Consistent marginals for the spin-3/2 Heisenberg bond-alternating chain

Each cell n ∈ ℤ has spins aₙ and bₙ of length 3/2 (ħ = 1), and

H = Σₙ [aₙ·bₙ + 0.5 bₙ·aₙ₊₁].

Bound the ground-state energy per cell, e, by requiring a cluster's density matrix to look translation invariant.

Gaps and percentages come from the printed, rounded numbers.

On the consecutive sites a₁, b₁, a₂, b₂, a₃ (written a₁…a₃), sharing each term equally among its copies gives

K = (1/2) (a₁·b₁ + a₂·b₂) + (1/4) (b₁·a₂ + b₂·a₃),

whose translates add up to H. The lowest sectors of K begin at −4.170 for total spin ½ (20 multiplets), −4.49765 for 3/2 (34) and −3.878 for 5/2 (36). So e ≥ −4.4977 (bounds are verified and rounded outwards). Averaged over translations, the true state has the same reduced density matrix (marginal) on a₁b₁a₂ and a₂b₂a₃, and minimizing ⟨K⟩ under that condition raises the bound to −4.4539. To see what matters, each row below requires one more operator to have the same mean on all its copies in the cluster. Each was picked for its gain and simplicity, from up to 13 tried at that step.

operator | copies' means in the previous optimal density matrix | e ≥ | part of the full gain so far
aₙ·bₙ | −3.42, −3.15 | −4.4625 | 80%
bₙ·aₙ₊₁ | −2.29, −2.51 | −4.4541 | 99.5%

The multipliers of these conditions add terms that cancel between translates. Rounded, they give the certificate

K′ = 0.3 a₁·b₁ + 0.7 a₂·b₂ + 0.3 b₁·a₂ + 0.2 b₂·a₃.

The lowest sectors of K′ begin at −4.224 for total spin ½, −4.4550 for 3/2 and −4.001 for 5/2. So e ≥ −4.4550. The last row's −4.4541 uses the multipliers before rounding, and the full −4.4539 uses all the conditions, in separate certificates.

Matrix-product states of bond dimension χ give e ≤ −4.128 (χ = 2), −4.318 (χ = 4), −4.357 (χ = 8), −4.362 (χ = 16) and −4.363 (χ = 32). The best product state found has −3.375, so the correlation energy is about 0.988. The table's three lower bounds impose no condition, equal means for the terms of H, and equal marginals. The gap from the third to −4.363 is given relative to the correlation energy.

best cluster tried of each length | states | no condition | terms of H | marginals | gap | time
a₁b₁a₂ | 64 | −4.591 | −4.591 | −4.591 | 23% | 0.4 s
a₁…b₂ | 256 | −4.591 | −4.591 | −4.591 | 23% | 0.1 s
a₁…a₃ | 1024 | −4.4977 | −4.4541 | −4.4539 | 9.2% | 0.4 s
a₁…b₃ | 4096 | −4.495 | −4.4541 | −4.4539 | 9.2% | 1 s

Hence −4.4539 ≤ e ≤ −4.363. The lower bound comes from the marginals on a₁…b₃, by a separate certificate that is not printed. On a₁…b₃, operators outside H close 0.2% of the gap left at −4.4541.

uncertified mean | optimum on 5 spins | on 6 | trial state
aₙ·bₙ | −3.261 | −3.261 | −3.219
bₙ·aₙ₊₁ | −2.385 | −2.385 | −2.290

The optimum has entropy 2.00 bits on a₁…a₃ but 2.55 on a₁b₁a₂, a drop that no translation-invariant state can have. On a₁…b₃ the drop is 1.8 bits.

With coefficient g on O = bₙ·aₙ₊₁, equal marginals within a₁…b₃ and freshly optimized trial states with χ ≤ 16 give:

g | e ≥ | e ≤ | product state | gap | ⟨O⟩ at the optimum | in the trial state
0.25 | −3.941 | −3.903 | −2.813 | 3.5% | −1.569 | −1.242
0.5 | −4.4539 | −4.362 | −3.375 | 9.3% | −2.385 | −2.290
0.75 | −5.095 | −4.976 | −3.938 | 11% | −2.709 | −2.591
1 | −5.798 | −5.654 | −4.500 | 12% | −2.899 | −2.827
1.5 | −7.310 | −7.145 | −5.625 | 11% | −3.124 | −3.092